Band minimum with Raman-type spin–orbit coupling, in a square lattice with plane group p4

A spin-½ particle in the infinite plane has H = p² + 0.5 p₁σy + 0.1 σz + V, where p₁ and p₂ are the components of −i∇ along ∇x and across it (on the side of ∇y), and

V = −0.6 C₁ + C₂ + 0.4 C₃ − 0.4 C₄
C₁ = cos x + cos y
C₂ = cos x cos y
C₃ = cos 2x + cos 2y
C₄ = cos(2x − y) + cos(x + 2y)

Lengths are in units of a/2π and energies of (2πħ/a)²/2m, for a square of side a. Reciprocal vectors G = (h, j) have integer entries, and |G|² = h² + j². Bound its least energy E₁ over all Bloch vectors. Γ is the point k = 0.

Bounds are rounded outwards (lower ones down, upper ones up), and squared distances are rounded up. Percentages come from the printed numbers.

Term by term V ≥ −(0.6×2 + 1×1 + 0.4×2 + 0.4×2) = −3.8, and subdividing the cell proves V ≥ v = −1.26. First bound E₀, the least energy of p² + V, whose eigenfunction is positive and so fully symmetric.

function | t = p² | mean square
f₁ = 1 | 0 | 1
f₂ = cos x + cos y | 1 | 1
f₃ = cos x cos y | 2 | 1/4
f₄ = cos 2x + cos 2y | 4 | 1
f₅ = cos(2x + y) + cos(x − 2y) | 5 | 1
f₆ = cos(2x − y) + cos(x + 2y) | 5 | 1
f₇ = cos 2x cos 2y | 8 | 1/4
f₈ = cos 3x + cos 3y | 9 | 1
f₉ = cos(3x − y) + cos(x + 3y) | 10 | 1

C₁f₁ = f₂
C₂f₁ = f₃
C₃f₁ = f₄
C₄f₁ = f₆
Vf₁ = −0.6 f₂ + f₃ + 0.4 f₄ − 0.4 f₆
C₁f₂ = f₁ + 2 f₃ + (1/2) f₄
C₂f₂ = (1/2) f₂ + (1/4) f₅ + (1/4) f₆
C₃f₂ = (1/2) f₂ + (1/2) f₅ + (1/2) f₆ + (1/2) f₈
C₄f₂ = f₃ + (1/2) f₄ + f₇ + (1/2) f₉
Vf₂ = −0.6 f₁ + 0.7 f₂ − 1.6 f₃ − 0.5 f₄ + 0.45 f₅ + 0.45 f₆ − 0.4 f₇ + 0.2 f₈ − 0.2 f₉

Orthogonal to f₁ and f₂, p² + V ≥ t + v ≥ 2 − 1.26 = 0.74. So E = −0.336 is a lower bound if the Schur complement of p² + V − E on f₁ and f₂ is nonnegative. Each other function lowers that by at most the product of its couplings over t + v − E, which leaves [[a, b], [b, c]], with
a = 0.336 − 0.25/1.076 − 0.16/3.076 − 0.16/4.076 ≥ 0.0123
c = 2.036 − 0.64/1.076 − 0.25/3.076 − 0.405/4.076 − 0.04/7.076 − 0.04/8.076 − 0.04/9.076 ≥ 1.2455
|b| = |−0.6 + 0.4/1.076 + 0.2/3.076 + 0.18/4.076| ≤ 0.1191
As a > 0 and ac ≥ b², E₀ ≥ −0.336. From above, f₁ + u f₂ has energy (−1.2 u + 1.7 u²)/(1 + u²), and u = 0.32 gives E₀ ≤ −0.190. More functions give −0.2466 ≤ E₀ ≤ −0.2465.

Without V the least energy is min [p² − √(0.25 p² + 0.01)] = −0.1025, so E₁ ≥ −1.363. Multiplying the minimizing spinor plane wave by that eigenfunction gives E₁ ≤ E₀ − 0.1025 ≤ −0.349. Completing squares, H = (p₁ + 0.25σy)² + p₂² − 0.0625 + 0.1σz + V. A gauge field, even a matrix one, can't bring the kinetic energy below that of the spinor's modulus, so this diamagnetic inequality gives E₁ ≥ E₀ − 0.0625 − 0.1 ≥ −0.410. Or give a share s of p² to the spin terms and the rest to V, and add the two parts' least energies. These rows include the best of s = 0.1, 0.2, …, 0.9:

s | spin part ≥ | lattice part ≥ | E₁ ≥
0.3 | −0.221 | −0.288 | −0.509
0.5 | −0.145 | −0.328 | −0.473
0.7 | −0.118 | −0.397 | −0.515

V's symmetries that keep the two axes, with the spin turned to match, leave 1/2 of the zone, a quadrilateral with corners X = (0, 1/2), X′ = (0, −1/2), M = (1/2, 1/2) and M′ = (1/2, −1/2). Keep 138 spinor waves, and use H ≥ p² − 0.5 |p| − 1.36 on the rest, with |p| ≥ |G| − max |k|, in a Schur complement at energy 0.5, to get a lower matrix. Cut the domain into cells, and let μ be the lower matrix's least eigenvalue at k, which is at most the lowest band there. For any point c, μ − |k − c|² is concave in k, so its least value at the corners bounds the whole cell. With rounded entries, eight triangles give E₁ ≥ −0.373:

corners | μ there | c | squared distance to c | least difference
(0, 0), X′, (1/8, −1/4) | −0.355, −0.200, −0.303 | (0, −0.1) | 0.010, 0.160, 0.039 | −0.365
(0, 0), (1/8, −1/4), (1/4, 0) | −0.355, −0.303, −0.351 | (0.12, 0) | 0.015, 0.063, 0.017 | −0.370
X, (0, 0), (1/8, 1/4) | −0.200, −0.355, −0.303 | (0, 0.1) | 0.160, 0.010, 0.039 | −0.365
X, M, (1/4, 0) | −0.200, −0.129, −0.351 | (0.19, 0.13) | 0.173, 0.233, 0.021 | −0.373
(1/8, 1/4), (0, 0), (1/4, 0) | −0.303, −0.355, −0.351 | (0.12, 0) | 0.063, 0.015, 0.017 | −0.370
(1/4, 0), X′, M′ | −0.351, −0.200, −0.129 | (0.19, −0.13) | 0.021, 0.173, 0.233 | −0.373
(1/4, 0), (1/2, 0), M′ | −0.351, −0.311, −0.129 | (0.3, −0.07) | 0.008, 0.045, 0.225 | −0.359
(1/4, 0), M, (1/2, 0) | −0.351, −0.129, −0.311 | (0.3, 0.07) | 0.008, 0.225, 0.045 | −0.359

Ritz's value at (1/8, 0), found by the bisection below, gives E₁ ≤ −0.355757. The slack is the distance to the best upper bound, as a share of E₀ − E₁ ≈ 0.109. Now bisect the worst cell repeatedly, each half keeping its parent's bound if that is better. Here the corner values and distances aren't rounded.

method | E₁ ≥ | slack | time
diamagnetic | −0.410 | 50% | –
sharing, s = 0.5 | −0.473 | 108% | –
two triangles | −0.482 | 116% | 27 ms
eight triangles | −0.372 | 15% | 0.2 s
30 triangles | −0.3572 | 1.3% | 0.9 s
120 triangles | −0.355761 | 0.0037% | 3.5 s

So −0.355761 ≤ E₁ ≤ −0.355757. At Γ the band is at least −0.35492, so the minimum isn't there. The spin terms gain between 1.06 and 1.07 times what they do without V. At other couplings:

spin–orbit terms times | E₀ − E₁ | without V | a near-best k
0.5 | [0.101, 0.102] | 0.100 | (0, 0)
1 | [0.109, 0.110] | 0.103 | (0.13, 0)
1.5 | [0.168, 0.169] | 0.158 | (0.38, 0)